Raising a lower bound for paired electrons, one operator at a time: 10 electrons in 8 orbitals of the molecule C=NON=C with its O–N4–C5–H8 dihedral at 45°

The molecule C₂H₄N₂O (SMILES C=NON=C, with its heavy atoms numbered from the left), turned about its N4–C5 bond so that the dihedral O–N4–C5–H8 is 45° (from 0°). Bond lengths in Å: O–N4 1.40; N4–C5 1.25; C5–H8 1.09. We keep 10 electrons in 8 localized RHF/6-31G orbitals, and freeze the other 28. Filled in the mean field: 1 = σ(O–N4), 2 = σ(C5–H8), 3 = p(O), 4 = sp(N4), 5 = π(N4–C5). Empty: 6 = π*(N4–C5), 7 = σ*(O–N4), 8 = σ*(C5–H8).

We keep only the states in which every orbital is empty or holds a pair (seniority zero), so that each orbital is a pseudospin. Let b_p remove the pair from orbital p, and n_p = b_p†b_p. Operators on different orbitals commute, b_p b_p = 0 and b_p b_p† = 1 − n_p. Then H = Σ ε_p n_p + Σ_(p<q) [V_pq n_p n_q + K_pq (b_p†b_q + b_q†b_p)], where ε is the energy of a pair, V the repulsion of two pairs and K the exchange integral. It is defined by these rounded values, in millihartree, and any others are zero.
ε1 = −9512, ε2 = −6497, ε3 = −7448, ε4 = −7989, ε5 = −7527, ε6 = −6925, ε7 = −7813, ε8 = −4722
V12 = 1020, V13 = 2305, V14 = 1886, V15 = 1617, V16 = 1596, V17 = 2410, V18 = 1014, V23 = 858, V24 = 1014, V25 = 1438, V26 = 1604, V27 = 1039, V28 = 2250, V34 = 1245, V35 = 1138, V36 = 1124, V37 = 2189, V38 = 844, V45 = 1868, V46 = 1821, V47 = 2065, V48 = 1038, V56 = 1698, V57 = 1728, V58 = 1435, V67 = 1711, V68 = 1597, V78 = 1046
K12 = 1, K13 = 42, K14 = 24, K15 = 15, K16 = 14, K17 = 206, K18 = 3, K23 = 1, K24 = 3, K25 = 17, K26 = 29, K27 = 3, K28 = 158, K34 = 1, K35 = 4, K36 = 18, K37 = 25, K38 = 1, K45 = 40, K46 = 42, K47 = 42, K48 = 11, K56 = 158, K57 = 17, K58 = 11, K67 = 19, K68 = 19, K78 = 3

E₀ is the lowest energy of this H for 5 pairs. Leaving out states can only raise the energy, so a lower bound for this H is not one for the whole active space. ⟨H⟩ is linear in the moments, the expectation values of normal-ordered products. As H is real, we can take the state to be real, so that a product and its adjoint have the same moment. Minimizing ⟨H⟩ over all values of the moments that meet a chosen set of necessary conditions is a semidefinite program, and gives a lower bound (the moment or sum-of-squares hierarchy, or bootstrap).

The conditions that we impose are:
- Products of occupations have the moments of some probability distribution over determinants with 5 pairs. Any other moment has the box bounds ±0.5.
- The square O†O has ⟨O†O⟩ ≥ 0 for every real combination O of the operators in a chosen basis, so that their moment matrix ⟨A†B⟩ is positive semidefinite. The basis can hold products of b, b† and n on up to two orbitals. The matrix has a block for each change in the number of pairs: b (with nb), b† (with nb†), b†b (with 1, n and nn), bb and b†b†. A moment enters the program when it first appears in H or in a condition, so a larger basis can bring new unknowns. So we test a candidate on the known part of its matrix, leaving out the operators whose products with it are new moments.

This H is small enough to diagonalize, so we do that first. To make a trial state, we take the main kets of the exact lowest state, and optimize and round their amplitudes. This trial state, which we don't normalize, gives an upper bound. Its kets list the orbitals that hold a pair.
ψ = 500|1 2 3 4 5⟩ − 108|1 2 3 4 6⟩ − 53|2 3 4 5 7⟩ − 44|1 3 4 5 8⟩ − 15|1 2 3 5 6⟩ − 12|1 2 3 5 7⟩ + 12|2 3 4 6 7⟩ + 10|1 3 4 6 8⟩ − 8|1 3 4 5 6⟩ − 7|1 2 4 5 7⟩ − 5|1 2 4 5 6⟩ + 5|3 4 5 7 8⟩ − 4|1 2 3 4 7⟩ + 3|1 2 3 6 7⟩ + 2|2 3 5 6 7⟩ − 2|1 2 3 5 8⟩
Its energy is U ≈ −24657.490, and its correlation energy, counted from its first ket, is 73. The orbitals hold 1.98, 1.98, 2.00, 2.00, 1.91, 0.09, 0.02 and 0.02 electrons. By the gap we mean U minus the lower bound, and by a gain or loss a rise or fall of the lower bound. We also use E₀ to judge our progress and decide when to stop.

We start with these operators in the basis:
Block b: b1, b2, b3, b4, b5, b6, b7, b8
The bound is then −24778.5.

At each step we look for single operators or small groups that would rule out the current minimizer, and shortlist them, mainly by cheap estimates that use ψ. We try each candidate by solving again, and keep the one that raises the bound most per operator. Those that we show or work through are picked afterwards: the winner, and a sample that favours large gains and violations. Choices are made before rounding, and ties or very near ties are broken arbitrarily. Gains, losses and computed bounds follow from the rounded gaps, so a very small gain or loss shows as zero. Moments, matrix entries, weights and other diagnostics are each rounded from unrounded values, so they can disagree in the last digits, or show as zero when small. Numbers are computed in floating point unless they are called proved. Proved bounds are rounded outwards, and the windows between them come from the printed numbers, as do percentages. By the minimizer we mean the optimal moments, taken near their analytic centre if they aren't unique.

In tables, O combines the new operators, and perhaps some already in the basis, so that its square has a negative average at the minimizer.

Steps 1 to 9, showing only what we keep:
step | gap | add | O | ⟨O†O⟩ | in ψ | gain
1 | 121.0 | n1b3 | b3 − 0.9 n1b3 + 0.4 b1 | −0.23 | 0.18 | 35.6
2 | 85.4 | n4b5 | b5 − 0.9 n4b5 + 0.4 b4 | −0.23 | 0.18 | 25.8
3 | 59.6 | n1b4 | b4 − 0.9 n1b4 + 0.4 b1 | −0.23 | 0.18 | 13.8
4 | 45.8 | n2b5 | b5 − 0.9 n2b5 + 0.4 b2 | −0.23 | 0.18 | 9.1
5 | 36.7 | n1b5 | b5 − 0.9 n1b5 + 0.5 b1 | −0.24 | 0.27 | 8.7
6 | 27.97 | n5b4 | n2b5 + 0.9 b4 − 0.9 n4b5 − 0.9 n5b4 | −0.19 | 0.065 | 4.45
7 | 23.52 | n3b1 | b1 + b3 − n1b3 − 0.9 n3b1 | −0.16 | 0.024 | 4.53
8 | 18.99 | n1b7 | b7 − 0.6 n1b7 + 0.2 b1 | −0.016 | 0.0089 | 6.52
9 | 12.47 | n4b1 | b1 − n4b1 + 0.9 b4 − 0.9 n1b4 | −0.18 | 0.015 | 2.69

The dual solution is a certificate: it writes ⟨H⟩ as the bound plus nonnegative terms, such as weighted squares. A term's slack is its value in ψ, so the slacks add up to the gap and show where the bound, or ψ, falls short. In a tight certificate, an operator's square can therefore have a large weight only if the operator nearly annihilates ψ. A certificate's split into squares isn't unique, so squares that we quote in different places can come from different splits. If a square averages to −v at the minimizer, forcing it up to zero should raise the bound by about kv²/2, where k is its stiffness. A new operator often gains more than that, since it allows other squares too. One extra solve gives the stiffness of every square: 1/k = gᵀ(∇²Φ)⁻¹g, where g is the gradient of that average with respect to the independent moments, and Φ = −μ Σ log det is the interior-point solver's barrier, summed over the blocks and scalar inequalities, at the central path's point with μ = gap/200.

Step 10. The gap is 9.78. We try 32 candidates, and show 11.
Terms with most slack, taking at most one from each block: the square of b6 + 0.76 b5 + 0.66 b7 − 0.35 n2b5 + … with weight 295 has 3.1; 1.9(0.5 − ⟨b3†b4⟩) has 1.0.
(a) The minimizer has ⟨n2n3b1†b5⟩ = −0.115 (0.00 in ψ; coefficient 0 in ⟨H⟩), ⟨n1n3⟩ = 0.98, ⟨n1n5⟩ = 0.93, ⟨n2n5⟩ = 0.94, ⟨n1n2n5⟩ = 0.927 and ⟨n1n3n5⟩ = 0.93. For O = n1b5 − n2b5 − 0.9 n3b1 + 0.8 n5b1,
⟨O†O⟩ = 1.64⟨n1n5⟩ + ⟨n2n5⟩ + 0.81⟨n1n3⟩ − 2⟨n1n2n5⟩ + 1.8⟨n2n3b1†b5⟩ − 1.44⟨n1n3n5⟩ = 1.525 + 0.940 + 0.794 − 1.854 − 0.207 − 1.339 = −0.141, against 0.065 in ψ.
Adding n5b1 would bring in 5 new moments, and give the enlarged matrix the lowest eigenvalue −0.064, whose eigenvector's square has stiffness 2100, which suggests a gain of 4.3. It gains 1.76.
(b) The minimizer has ⟨n1n4b3†b5⟩ = 0.50 (0.00 in ψ; coefficient 0 in ⟨H⟩), ⟨n3n5⟩ = 0.94, ⟨n4n5⟩ = 0.94 and ⟨n3n4n5⟩ = 0.94. For O = n4b5 − 0.9 n3b5 − 0.5 n1b3,
⟨O†O⟩ = ⟨n4n5⟩ + 0.81⟨n3n5⟩ + 0.25⟨n1n3⟩ − 1.8⟨n3n4n5⟩ − ⟨n1n4b3†b5⟩ = 0.94 + 0.76 + 0.25 − 1.69 − 0.50 = −0.24, against 0.26 in ψ.
Adding n3b5 would bring in 7 new moments, and give eigenvalue −0.26 and stiffness 3.8, so we expect 0.13. It gains 0.26.
Gains from other candidates: b1†b4 and b5†b4 → 1.73; n1b2 → 0.01; n3b4 → 0.93; n5b3 → 0.21; b4†, n3b4† and n4b3† → 0.97; n1b5† and n5b1† → 1.73; n5b1† and n4b5† → 1.73; n3b4† and n4b3† → 0.97; b1†b5† and b1†b7† → 2.17.
We keep n5b1. The new certificate has n5b1 in the square of n1b7 − 0.77 b5 + 0.65 n1b5 + 0.3 n5b1 + …, with weight 56.

Step 11. The gap is 8.02. We try 32 candidates, and show 8.
(a) The minimizer has ⟨b3†b4⟩ = 0.5 (0.00 in ψ; coefficient 2 in ⟨H⟩, counting every term with this moment), ⟨n3⟩ = 1.00, ⟨n4⟩ = 1.00 and ⟨n3n4⟩ = 1.00. For O = b3 − 0.9 n4b3 − 0.4 b4,
⟨O†O⟩ = ⟨n3⟩ + 0.81⟨n3n4⟩ + 0.16⟨n4⟩ − 1.8⟨n3n4⟩ − 0.8⟨b3†b4⟩ = 1.00 + 0.81 + 0.16 − 1.80 − 0.40 = −0.23, against 0.17 in ψ.
Adding n4b3 would bring in 7 new moments, and give eigenvalue −0.18 and stiffness 43, so we expect 0.70. It gains 0.99.
(b) For O = n3b4† − n4b3†,
⟨O†O⟩ = [⟨n3⟩ − ⟨n3n4⟩] + [⟨n4⟩ − ⟨n3n4⟩] − 2⟨b3†b4⟩ = 0.00 + 0.00 − 1.00 = −1.00, against less than 0.01 in ψ.
Adding n3b4† and n4b3† would give eigenvalue −0.50 and stiffness 38, so we expect 4.8. They gain 0.98.
(c) The minimizer has ⟨n1b3†b4⟩ = 0.49 (0.00 in ψ; coefficient 0 in ⟨H⟩), ⟨n1⟩ = 0.99, ⟨n1n3⟩ = 0.99 and ⟨n1n4⟩ = 0.99. For O = b3†b1 − b4†b1,
⟨O†O⟩ = [⟨n1⟩ − ⟨n1n3⟩] + [⟨n1⟩ − ⟨n1n4⟩] − 2⟨n1b3†b4⟩ = 0.00 + 0.00 − 0.98 = −0.98, against less than 0.01 in ψ.
Adding b3†b1 and b4†b1 would give eigenvalue −0.49 and stiffness 38, so we expect 4.6. They gain 0.96.
Gains from other candidates: b4†b3, n4 and n3n4 → 0.98; n3b4 → 0.93; n3b5 → 0.29; n5b2 → 0.92; b4† and n4b3† → 0.98.
We keep n4b3. To see why n4b3 and b3 go together, note that n4b3|1 2 3 4 5⟩ = b3|1 2 3 4 5⟩. So this ket of ψ is annihilated by n4b3 − b3. Its square averages to 0.001 in ψ, against 1.0 for n4b3 alone. The new certificate has n4b3 in the square of b3 − 0.85 n4b3 − 0.35 n3b1 + 0.25 b1 + …, with weight 56.

Step 12. The gap is 7.03. We try 32 candidates, and show 12.
(a) The minimizer has ⟨b2†b3⟩ = −0.5 (0.00 in ψ; coefficient 2 in ⟨H⟩), ⟨n2⟩ = 0.99, ⟨n3⟩ = 1.00 and ⟨n2n3⟩ = 0.99. For O = n2b3† + n3b2†,
⟨O†O⟩ = [⟨n2⟩ − ⟨n2n3⟩] + [⟨n3⟩ − ⟨n2n3⟩] + 2⟨b2†b3⟩ = 0.00 + 0.01 − 1.00 = −0.99, against 0.01 in ψ.
Adding n2b3† and n3b2† would give eigenvalue −0.50 and stiffness 2.3, so we expect 0.29. They gain 0.17.
(b) The minimizer has ⟨n2n5⟩ = 0.939 (0.948 in ψ) and ⟨n2b5†b8⟩ = −0.004 (0.000 in ψ; coefficient 0 in ⟨H⟩). For A = b2†b5† and B = b2†b8†,
⟨A†A⟩ = 1 − ⟨n2⟩ − ⟨n5⟩ + ⟨n2n5⟩ = 0
⟨A†B⟩ = ⟨b5†b8⟩ − ⟨n2b5†b8⟩ = 0.0069, ⟨B†B⟩ = 1 − ⟨n2⟩ − ⟨n8⟩ + ⟨n2n8⟩ = 0
So O = A − B has ⟨O†O⟩ = −0.014, against 0.0012 in ψ.
Adding b2†b5† and b2†b8† would give eigenvalue −0.0069 and stiffness 63000, so we expect 1.5. They gain 1.16.
(c) The minimizer has ⟨n5⟩ = 0.9454 (0.955 in ψ), ⟨n2b5†b8⟩ = −0.0038 (0.000 in ψ; coefficient 0 in ⟨H⟩), ⟨b5†b8⟩ = 0.0031 (−0.0003 in ψ; coefficient 22 in ⟨H⟩), ⟨n8⟩ = 0.008, ⟨n2n5⟩ = 0.9391, ⟨n5n8⟩ = 0.0063 and ⟨n2n5n8⟩ = 0. For O = b5 − n2b5 − 0.8 n8b5 − 0.7 b8,
⟨O†O⟩ = ⟨n5⟩ + ⟨n2n5⟩ + 0.64⟨n5n8⟩ + 0.49⟨n8⟩ − 2⟨n2n5⟩ − 1.6⟨n5n8⟩ − 1.4⟨b5†b8⟩ + 1.6⟨n2n5n8⟩ + 1.4⟨n2b5†b8⟩ = 1.8925 (diagonal) − 1.8979 (cross terms) = −0.0054, against 0.0047 in ψ.
Adding n8b5 would bring in 12 new moments, and give eigenvalue −0.0022 and stiffness 360000, so we expect 0.87. It gains 1.03.
Gains from other candidates: b2†b4, b3†b4 and b5†b4 → 0.94; b2†b4 and b5†b4 → 0.56; n1b2 → 0.00; n4b2 → 0.10; n4b7 → 0.09; n5b2 → 0.92; n5b8 → 0.40; b2† and n2b5† → 0.90; n2b5† and n5b2† → 0.91.
We keep n8b5.

Step 13. The gap is 6.00. We try 32 candidates, and show 7.
(a) The minimizer has ⟨n2n8⟩ = 0.0027 (0.0000 in ψ), ⟨n2⟩ = 1.00, ⟨n8⟩ = 0.0073 and ⟨b2†b8⟩ = −0.085. For O = b8 − 0.6 n2b8 + 0.1 b2,
⟨O†O⟩ = ⟨n8⟩ + 0.36⟨n2n8⟩ + 0.01⟨n2⟩ − 1.2⟨n2n8⟩ + 0.2⟨b2†b8⟩ = 0.0073 + 0.0010 + 0.0100 − 0.0032 − 0.0170 = −0.0019, against 0.00016 in ψ.
Adding n2b8 would bring in 15 new moments, and give eigenvalue −0.0016 and stiffness 260000, so we expect 0.33. It gains 0.53.
(b) The minimizer has ⟨b2†b4⟩ = −0.5 (0.00 in ψ; coefficient 6 in ⟨H⟩), ⟨n4⟩ = 1.00 and ⟨n2n4⟩ = 0.99. For O = n2b4† + n4b2†,
⟨O†O⟩ = [⟨n2⟩ − ⟨n2n4⟩] + [⟨n4⟩ − ⟨n2n4⟩] + 2⟨b2†b4⟩ = 0.01 + 0.01 − 1.00 = −0.98, against 0.01 in ψ.
Adding n2b4† and n4b2† would give eigenvalue −0.50 and stiffness 4.1, so we expect 0.51. They gain 0.31.
Gains from other candidates: b3†b4 and b5†b4 → 0.31; n4b7 → 0.17; n7b5 → 0.40; b2† and n2b4† → 0.31; n2b3† and n3b2† → 0.17.
We keep n2b8. The new certificate has n2b8 in the square of n2b8 − 0.99 b8 − 0.57 n8b5 + 0.52 b5 + …, with weight 510.

Step 14. The gap is 5.47. We try 32 candidates.
The off-diagonal moments that lower the minimizer's energy most, relative to ψ, are ⟨b5†b6⟩ = −0.221 (−0.206 in ψ; coefficient 316 in ⟨H⟩), ⟨b3†b6⟩ = −0.12 (−0.01 in ψ; coefficient 36 in ⟨H⟩) and ⟨b2†b4⟩ = −0.5 (0.00 in ψ; coefficient 6 in ⟨H⟩).
As a check, we then solve for each operator not yet in block b, with these gains: n1b2 → 0.01; n1b6 → 0.03; n1b8 → 0.02; n2b1 → 0.01; n2b3 → 0.16; n2b4 → 0.26; n2b6 → 0.01; n2b7 → 0.01; n3b2 → 0.18; n3b4 → 0.08; n3b5 → 0.26; n3b6 → 0.20; n3b7 → 0.01; n3b8 → 0.04; n4b2 → 0.30; n4b6 → 0.01; n4b7 → 0.01; n4b8 → 0.03; n5b2 → 0.08; n5b3 → 0.18; n5b6 → 0.02; n5b7 → 0.03; n5b8 → 0.03; n6b1 → 0.02; n6b2 → 0.00; n6b3 → 0.00; n6b4 → 0.00; n6b5 → 0.00; n6b7 → 0.00; n6b8 → 0.00; n7b1 → 0.01; n7b2 → 0.00; n7b3 → 0.02; n7b4 → 0.01; n7b5 → 0.29; n7b6 → 0.00; n7b8 → 0.00; n8b1 → 0.00; n8b2 → 0.03; n8b3 → 0.01; n8b4 → 0.01; n8b6 → 0.00; n8b7 → 0.00.
The best of these is also the best of our candidates. We keep n4b2.

Step 15. The gap is 5.17. We try 32 candidates, and show 8.
Terms with most slack: the square of b6 + 0.62 b5 + 0.44 b7 + 0.2 b8 + … with weight 541 has 2.1.
add | lowest eigenvector of the enlarged matrix | eigenvalue −v | eigenvector's square in ψ | k | kv²/2 | gain
b2†b4, b3†b4, b5†b4 | 0.7 b3†b4 + 0.5 b2†b4 − 0.5 b5†b4 | −0.68 | 0.009 | 2.8 | 0.65 | 0.44
b3†b4, b5†b4 | 0.7 b3†b4 − 0.7 b5†b4 | −0.47 | 0.019 | 3.9 | 0.43 | 0.26
n1b2 | 0.6 n1b2 + 0.5 n1b3 − 0.3 b2 − 0.3 n4b2 + … | −0.072 | 0.036 | 10 | 0.03 | 0.00
n3b2 | 0.7 n3b2 − 0.4 n4b2 − 0.4 b2 − 0.3 b3 + … | −0.21 | 0.24 | 3.9 | 0.09 | 0.17
n3b5 | 0.8 n3b5 − 0.3 n4b5 − 0.3 b5 − 0.3 n1b5 + … | −0.21 | 0.25 | 4.6 | 0.10 | 0.26
n7b5 | 0.7 b7 + 0.5 n1b5 + 0.4 n7b5 − 0.4 b5 + … | −0.0011 | 0.00066 | 560000 | 0.34 | 0.29
n8b3 | 0.7 n8b3 − 0.7 n8b5 − 0.06 n1b5 + 0.05 n1b3 + … | −0.066 | 0.025 | 11 | 0.02 | 0.00
n4b3†, n3b5† | 0.7 n4b3† − 0.7 n3b5† | −0.47 | 0.019 | 3.9 | 0.43 | 0.26
We keep n7b5.

Step 16. The gap is 4.88. We try 30 candidates, and show 10.
(a) The minimizer has ⟨n4b2†b3⟩ = −0.50 (0.00 in ψ; coefficient 0 in ⟨H⟩), ⟨n4⟩ = 1.00, ⟨n2n4⟩ = 0.99 and ⟨n3n4⟩ = 1.00. For O = b2†b4 + b3†b4,
⟨O†O⟩ = [⟨n4⟩ − ⟨n2n4⟩] + [⟨n4⟩ − ⟨n3n4⟩] + 2⟨n4b2†b3⟩ = 0.01 + 0.00 − 1.00 = −0.99, against 0.01 in ψ.
Adding b2†b4 and b3†b4 would give eigenvalue −0.50 and stiffness 2.4, so we expect 0.30. They gain 0.18.
(b) The minimizer has ⟨n4b3†b5⟩ = 0.5 (0.00 in ψ; coefficient 0 in ⟨H⟩), ⟨n3n5⟩ = 0.94, ⟨n4n5⟩ = 0.94 and ⟨n3n4n5⟩ = 0.94. For O = n4b5 − 0.9 n3b5 − 0.4 n4b3,
⟨O†O⟩ = ⟨n4n5⟩ + 0.81⟨n3n5⟩ + 0.16⟨n3n4⟩ − 1.8⟨n3n4n5⟩ − 0.8⟨n4b3†b5⟩ = 0.94 + 0.76 + 0.16 − 1.69 − 0.40 = −0.23, against 0.17 in ψ.
Adding n3b5 would bring in 9 new moments, and give eigenvalue −0.21 and stiffness 4.5, so we expect 0.10. It gains 0.33.
(c) The minimizer has ⟨n2n3⟩ = 0.99 and ⟨n2n3n4⟩ = 0.99. For O = n4b3 − 0.9 n2b3 + 0.5 n4b2,
⟨O†O⟩ = ⟨n3n4⟩ + 0.81⟨n2n3⟩ + 0.25⟨n2n4⟩ − 1.8⟨n2n3n4⟩ + ⟨n4b2†b3⟩ = 1.00 + 0.80 + 0.25 − 1.78 − 0.50 = −0.23, against 0.27 in ψ.
Adding n2b3 would bring in 11 new moments, and give eigenvalue −0.22 and stiffness 3.2, so we expect 0.08. It gains 0.16.
Gains from other candidates: b2†b4, b3†b4 and b5†b4 → 0.43; n3b2 → 0.17; n5b3 → 0.21; n8b3 → 0.00; b2†, n4b3† and n4b5† → 0.43; b5†, n4b2† and n4b3† → 0.43; b3†b7† and b5†b7† → 0.24.
We keep n3b5. The new certificate has n3b5 in the square of b5 − 0.41 n1b5 − 0.39 n7b5 − 0.3 n3b5 + …, with weight 833.

Step 17. The gap is 4.55. We try 31 candidates, and show 10.
(a) The minimizer has ⟨n4b2†b3⟩ = −0.50 (0.00 in ψ; coefficient 0 in ⟨H⟩), ⟨n2n3⟩ = 0.99, ⟨n2n4⟩ = 0.99, ⟨n3n4⟩ = 1.00 and ⟨n2n3n4⟩ = 0.99. For O = n4b3 − 0.9 n2b3 + 0.5 n4b2,
⟨O†O⟩ = ⟨n3n4⟩ + 0.81⟨n2n3⟩ + 0.25⟨n2n4⟩ − 1.8⟨n2n3n4⟩ + ⟨n4b2†b3⟩ = 1.00 + 0.80 + 0.25 − 1.78 − 0.50 = −0.23, against 0.27 in ψ.
Adding n2b3 would bring in 11 new moments, and give eigenvalue −0.18 and stiffness 4.3, so we expect 0.07. It gains 0.15.
(b) For O = n4b2 − 0.9 n3b2 + 0.4 n4b3,
⟨O†O⟩ = ⟨n2n4⟩ + 0.81⟨n2n3⟩ + 0.16⟨n3n4⟩ − 1.8⟨n2n3n4⟩ + 0.8⟨n4b2†b3⟩ = 0.99 + 0.80 + 0.16 − 1.78 − 0.40 = −0.23, against 0.17 in ψ.
Adding n3b2 would bring in 11 new moments, and give eigenvalue −0.18 and stiffness 5.3, so we expect 0.09. It gains 0.18.
Gains from other candidates: b2†b4 and b3†b4 → 0.18; n1b2 → 0.00; n8b3 → 0.00; b2† and n4b3† → 0.18; n2b3† and n4b2† → 0.18; n3b2† and n4b3† → 0.18; n4b2† and n4b3† → 0.18; b2†b3† and b2†b8† → 0.16.
We keep n3b2. Note that n4b2|1 2 3 4 5⟩ = n3b2|1 2 3 4 5⟩. So this ket of ψ is annihilated by n4b2 − n3b2. Its square averages to 0.002 in ψ, against 1.0 for n4b2 alone. The new certificate has n3b2 in the square of n2b8 − 0.55 n3b2 + 0.34 b3 + 0.31 n4b2 + …, with weight 21.

Step 18. The gap is 4.37. We try 48 candidates, and show 7.
add | eigenvector | −v | in ψ | k | kv²/2 | gain
b4†b6, n4n5 | b4†b6 + 0.06 n4n5 | −0.0022 | 0.00076 | 60000 | 0.15 | 0.11
n3b4 | 0.6 n3b4 − 0.5 n4b3 − 0.3 b4 − 0.3 b2 + … | −0.019 | 0.0014 | 410 | 0.07 | 0.09
n5b6 | 0.9 n5b6 + 0.4 b6 + 0.06 n8b5 + 0.05 n5b4 + … | −0.0038 | 0.0027 | 20000 | 0.14 | 0.12
n5b2 | 0.7 n2b5 + 0.4 n8b5 − 0.3 n1b5 + 0.2 n5b2 + … | −0.0022 | 0.0047 | 3700 | 0.01 | 0.12
n7b1 | 0.9 n7b1 − 0.3 n1b5 + 0.2 n7b5 + 0.2 n4b5 + … | −0.0027 | 0.0044 | 4100 | 0.01 | 0.05
n2b1†, n5b2† | 0.7 n5b2† − 0.7 n2b1† | −0.12 | 0.009 | 1.6 | 0.01 | 0.00
b4b5, b5b6 | b5b6 + 0.06 b4b5 | −0.0022 | 0.0011 | 59000 | 0.14 | 0.10
We keep n5b6. Note that n5b6|1 2 3 5 6⟩ = n5b4|1 2 3 4 5⟩. These kets have amplitudes −15 and 500 in ψ, so they cancel in n5b6 + 0.03 n5b4. Its square averages to 0.00034 in ψ, against 0.0012 for n5b6 alone. The new certificate has n5b6 in the square of n5b6 + 0.07 b5 + 0.04 n5b4 − 0.04 n4b5 + …, with weight 89.

Step 19. The gap is 4.25. We try 32 candidates, and show 14.
(a) The minimizer has ⟨n1b2†b4⟩ = −0.039 (0.00 in ψ; coefficient 0 in ⟨H⟩), ⟨n1⟩ = 0.988, ⟨n1n2⟩ = 0.981, ⟨n1n4⟩ = 0.986, ⟨n1n5⟩ = 0.94, ⟨n1b2†b5⟩ = −0.03 and ⟨n1b4†b5⟩ = −0.01. For O = b2†b1 + b4†b1 + 0.4 b5†b1,
⟨O†O⟩ = [⟨n1⟩ − ⟨n1n2⟩] + [⟨n1⟩ − ⟨n1n4⟩] + 0.16[⟨n1⟩ − ⟨n1n5⟩] + 2⟨n1b2†b4⟩ + 0.8⟨n1b2†b5⟩ + 0.8⟨n1b4†b5⟩ = 0.007 + 0.002 + 0.008 − 0.078 − 0.024 − 0.008 = −0.093, against 0.025 in ψ.
Adding b2†b1, b4†b1 and b5†b1 would give eigenvalue −0.041 and stiffness 100, so we expect 0.08. They gain 0.02.
(b) The minimizer has ⟨n5b2†b6⟩ = 0.003 (−0.015 in ψ; coefficient 0 in ⟨H⟩), ⟨n3b2†b6⟩ = −0.032 (−0.015 in ψ; coefficient 0 in ⟨H⟩), ⟨n1n3b2†b5⟩ = −0.025 (0.003 in ψ; coefficient 0 in ⟨H⟩), ⟨n6⟩ = 0.051, ⟨n2n3⟩ = 0.991, ⟨n2n5⟩ = 0.944, ⟨n2n3n5⟩ = 0.942 and ⟨n1b5†b6⟩ = −0.207. For O = b6 + 0.5 n3b2 − 0.5 n5b2 + 0.2 n1b5,
⟨O†O⟩ = ⟨n6⟩ + 0.25⟨n2n3⟩ + 0.25⟨n2n5⟩ + 0.04⟨n1n5⟩ + ⟨n3b2†b6⟩ − ⟨n5b2†b6⟩ + 0.4⟨n1b5†b6⟩ − 0.5⟨n2n3n5⟩ + 0.2⟨n1n3b2†b5⟩ = 0.572 (diagonal) − 0.594 (cross terms) = −0.022, against 0.014 in ψ.
Adding n5b2 would bring in 7 new moments, and give eigenvalue −0.020 and stiffness 1200, so we expect 0.24. It gains 0.20.
Gains from other candidates: n2b3 → 0.00; n3b4 → 0.18; n7b3 → 0.05; n7b4 → 0.12; n8b2 → 0.03; n8b3 → 0.00; n3b1† and n4b2† → 0.00; n7b4† and n7b5† → 0.08; b1b5, b1b7 and b5b7 → 0.05; b2†b5† and b5†b6† → 0.22; b3†b4† and b3†b5† → 0.10; b3†b5† and b5†b6† → 0.07.
We keep n5b2.

Step 20. The gap is 4.05. We try 30 candidates, and show 9.
Off the diagonal, the energy is lowered most by ⟨b4†b6⟩ = −0.047 (−0.029 in ψ; coefficient 84 in ⟨H⟩), ⟨b4†b5⟩ = −0.012 (0.006 in ψ; coefficient 80 in ⟨H⟩), ⟨b5†b6⟩ = −0.210 (−0.206 in ψ; coefficient 316 in ⟨H⟩) and ⟨b1†b2⟩ = −0.50 (0.00 in ψ; coefficient 2 in ⟨H⟩).
add | eigenvector | −v | in ψ | k | kv²/2 | gain
b1†b4, b2†b4 | 0.7 b2†b4 + 0.7 b1†b4 | −0.49 | 0.010 | 1.3 | 0.16 | 0.04
n1b2 | 0.8 n1b2 − 0.3 n5b2 − 0.3 b2 − 0.3 n4b2 + … | −0.22 | 0.29 | 1.3 | 0.03 | 0.04
n2b4 | 0.6 n2b4 − 0.4 b2 + 0.4 n4b2 + 0.3 n3b2 + … | −0.030 | 0.012 | 190 | 0.09 | 0.05
n3b4 | 0.6 n3b4 − 0.4 b2 − 0.3 n4b3 − 0.3 b4 + … | −0.038 | 0.0055 | 220 | 0.16 | 0.21
n7b3 | 0.6 n7b3 + 0.5 n3b5 − 0.4 n7b5 + 0.2 n1b3 + … | −0.010 | 0.0024 | 420 | 0.02 | 0.05
n7b4 | 0.6 n7b4 − 0.5 n4b5 + 0.4 n7b5 + 0.3 n1b5 + … | −0.0064 | 0.0044 | 5500 | 0.11 | 0.14
n4b1†, n4b2† | 0.7 n4b2† + 0.7 n4b1† | −0.49 | 0.010 | 1.3 | 0.16 | 0.04
n5b1†, n4b2† | 0.7 n4b2† + 0.7 n5b1† | −0.49 | 0.009 | 1.3 | 0.16 | 0.04
b3†b5†, b5†b6† | 0.7 b3†b5† + 0.7 b5†b6† | −0.033 | <0.0001 | 390 | 0.21 | 0.12
We keep n3b4. Note that n3b4|1 2 3 4 5⟩ = b4|1 2 3 4 5⟩. So this ket of ψ is annihilated by n3b4 − b4. Its square averages to less than 0.001 in ψ, against 1.0 for n3b4 alone. The new certificate has n3b4 in the square of n4b5 − 0.81 b4 − 0.71 b1 + 0.52 n3b4 + …, with weight 40.

Step 21. The gap is 3.84. We try 30 candidates, and show 9.
Terms with most slack: the square of b6 + 0.48 b5 + 0.32 b7 − 0.26 n4b5 + … with weight 462 has 1.7.
add | eigenvector | −v | in ψ | k | kv²/2 | gain
n2b3 | 0.6 n5b2 − 0.6 n2b3 + 0.2 b3 + 0.2 n1b3 + … | −0.14 | 0.031 | 4.4 | 0.04 | 0.04
n3b7 | 0.8 n3b7 + 0.4 n1b7 + 0.4 b7 + 0.08 n7b5 + … | −0.0023 | 0.00060 | 91000 | 0.24 | 0.17
n3b8 | 0.8 n3b8 + 0.5 b8 + 0.1 n8b5 + 0.09 b4 + … | −0.00045 | 0.00029 | 96000 | 0.01 | 0.01
n4b7 | 0.7 n4b7 − 0.7 n1b7 + 0.1 b7 + 0.08 n7b5 + … | −0.00045 | 0.00012 | 180000 | 0.02 | 0.03
n6b2 | 0.6 b6 − 0.5 n5b2 − 0.5 n6b2 − 0.2 n5b6 + … | −0.0022 | 0.00074 | 10000 | 0.02 | 0.04
n6b4 | 0.7 b6 − 0.4 n6b4 − 0.4 n5b4 + 0.3 b4 + … | −0.00024 | 0.00072 | 70000 | <0.01 | 0.00
n3b1†, n4b2† | 0.7 n4b2† + 0.7 n3b1† | −0.49 | 0.010 | 1.3 | 0.16 | 0.06
n5b1†, n4b2† | 0.7 n4b2† + 0.7 n5b1† | −0.49 | 0.009 | 1.3 | 0.16 | 0.06
b3†b5†, b5†b6† | 0.7 b3†b5† + 0.7 b5†b6† | −0.031 | <0.0001 | 430 | 0.21 | 0.11
We keep n3b7. Note that n3b7|2 3 4 5 7⟩ = n3b1|1 2 3 4 5⟩. These kets have amplitudes −53 and 500 in ψ, so they cancel in n3b7 + 0.11 n3b1. Its square averages to 0.00066 in ψ, against 0.012 for n3b7 alone. The new certificate has n3b7 in the square of n3b7 − 0.42 b7 + 0.13 n3b1 − 0.07 b1 + …, with weight 3091.

Step 22. The gap is 3.67. We try 30 candidates, and show 8.
(a) The minimizer has ⟨n3n5b1†b2⟩ = −0.5 (0.00 in ψ; coefficient 0 in ⟨H⟩), ⟨n3⟩ = 1.00, ⟨n5⟩ = 0.95, ⟨n1n5⟩ = 0.94 and ⟨n2n3⟩ = 0.99. For O = n5b1† + n3b2†,
⟨O†O⟩ = [⟨n5⟩ − ⟨n1n5⟩] + [⟨n3⟩ − ⟨n2n3⟩] + 2⟨n3n5b1†b2⟩ = 0.01 + 0.01 − 1.00 = −0.98, against 0.02 in ψ.
Adding n5b1† and n3b2† would give eigenvalue −0.49 and stiffness 1.3, so we expect 0.16. They gain 0.07.
(b) The minimizer has ⟨n5b2†b3⟩ = −0.20 (0.00 in ψ; coefficient 0 in ⟨H⟩), ⟨n2⟩ = 0.99, ⟨n3n5⟩ = 0.95 and ⟨b2†b3⟩ = −0.01. For O = b2 − 0.9 n3b2 + 0.9 n5b3 − 0.8 b3,
⟨O†O⟩ = ⟨n2⟩ + 0.81⟨n2n3⟩ + 0.81⟨n3n5⟩ + 0.64⟨n3⟩ − 1.8⟨n2n3⟩ + 1.8⟨n5b2†b3⟩ − 1.6⟨b2†b3⟩ − 1.44⟨n3n5⟩ = 3.20 (diagonal) − 3.49 (cross terms) = −0.29, against 0.048 in ψ.
Adding n5b3 would bring in 4 new moments, and give eigenvalue −0.15 and stiffness 4.2, so we expect 0.05. It gains 0.13.
(c) The minimizer has ⟨n4n5b1†b2⟩ = −0.50 (0.00 in ψ; coefficient 0 in ⟨H⟩), ⟨n4⟩ = 1.00 and ⟨n2n4⟩ = 0.99. For O = n5b1† + n4b2†,
⟨O†O⟩ = [⟨n5⟩ − ⟨n1n5⟩] + [⟨n4⟩ − ⟨n2n4⟩] + 2⟨n4n5b1†b2⟩ = 0.01 + 0.01 − 1.00 = −0.98, against 0.02 in ψ.
Adding n5b1† and n4b2† would give eigenvalue −0.49 and stiffness 1.3, so we expect 0.16. They gain 0.07.
Gains from other candidates: b1†b5 and b2†b5 → 0.07; n1b2 → 0.06; n2b4 → 0.06; n4b1†, n4b2† and n5b2† → 0.07; b3†b5† and b5†b6† → 0.14.
We keep n5b3.

Step 23. The gap is 3.54. We try 31 candidates, and show 8.
add | eigenvector | −v | in ψ | k | kv²/2 | gain
b1†b4, b2†b4 | 0.7 b2†b4 + 0.7 b1†b4 | −0.49 | 0.010 | 1.2 | 0.14 | 0.07
n2b1 | 0.8 n2b1 − 0.3 n4b1 − 0.3 b1 − 0.3 n3b1 + … | −0.22 | 0.29 | 1.2 | 0.03 | 0.07
n2b3 | 0.6 n3b2 + 0.6 n2b3 − 0.3 b2 − 0.3 n4b2 + … | −0.012 | 0.0037 | 180 | 0.01 | 0.01
n4b6 | 0.8 n4b6 + 0.4 n5b6 + 0.4 b6 + 0.1 n4b5 + … | −0.0019 | 0.0018 | 73000 | 0.13 | 0.29
n6b3 | 0.7 b6 + 0.5 b3 − 0.3 n6b3 − 0.3 n5b3 + … | −0.00065 | 0.00079 | 81000 | 0.02 | 0.02
n4b1†, n4b2† | 0.7 n4b2† + 0.7 n4b1† | −0.49 | 0.010 | 1.2 | 0.14 | 0.07
n5b1†, n4b2† | 0.7 n4b2† + 0.7 n5b1† | −0.49 | 0.009 | 1.2 | 0.14 | 0.07
b1†b2†, b1†b7† | 0.7 b1†b2† − 0.7 b1†b7† | −0.054 | <0.0001 | 100 | 0.15 | 0.07
We keep n4b6.

At step 17 we also tried adding many operators at once and pruning them, but got no better small group. With 23 operators added, the bound is −24660.74 and the gap is 3.25. We stop here to keep the program small.

Gains from completing one block: b†b → 3.08; b → 0.78; b† → 3.08; bb → 0.15; b†b† → 0.72.
Putting every allowed operator into the basis would leave a gap of 0.166.

To see which of the first 18 choices still matter, we take each out of the final basis in turn:
operators | gain when added | loss if removed now
n1b3 | 35.6 | 1.74
n4b5 | 25.8 | 3.13
n1b4 | 13.8 | 1.40
n2b5 | 9.1 | 4.03
n1b5 | 8.7 | 4.27
n5b4 | 4.45 | 1.56
n3b1 | 4.53 | 2.20
n1b7 | 6.52 | 7.92
n4b1 | 2.69 | 3.76
n5b1 | 1.76 | 0.44
n4b3 | 0.99 | 0.15
n8b5 | 1.03 | 0.25
n2b8 | 0.53 | 0.11
n4b2 | 0.30 | 0.83
n7b5 | 0.29 | 0.32
n3b5 | 0.33 | 0.19
n3b2 | 0.18 | 0.49
n5b6 | 0.12 | 0.55

The sum-of-squares certificate for the conditions that we chose, rounded to rational numbers and verified in exact arithmetic, proves E₀ ≥ −24660.75. These are some of its main squares:
weight | operator | slack
2389 | n3b7 − 0.37 b7 + 0.11 n3b1 − 0.08 n1b7 + … | 0.18
1783 | b8 − 0.13 n2b8 + 0.09 b2 + 0.06 n8b5 + … | 0.13
1110 | n4b6 − 0.58 b6 + 0.31 n5b6 + 0.21 n4b5 + … | 0.24
941 | b7 − 0.6 n1b7 + 0.18 b1 − 0.07 n3b1 + … | 0.12
597 | b5 − 0.32 n1b5 − 0.3 n7b5 − 0.26 n4b5 + … | 0.33
504 | b6 − 0.26 n5b6 + 0.1 n4b5 + 0.05 n1b5 + … | 0.27

With the trial state, we have proved −24660.75 ≤ E₀ ≤ −24657.49, a window of 3.26, or 4.5% of ψ's correlation energy. Our earlier diagonalization gave E₀ ≈ −24657.66, so the lower bound is off by 3.09 and the upper by 0.17.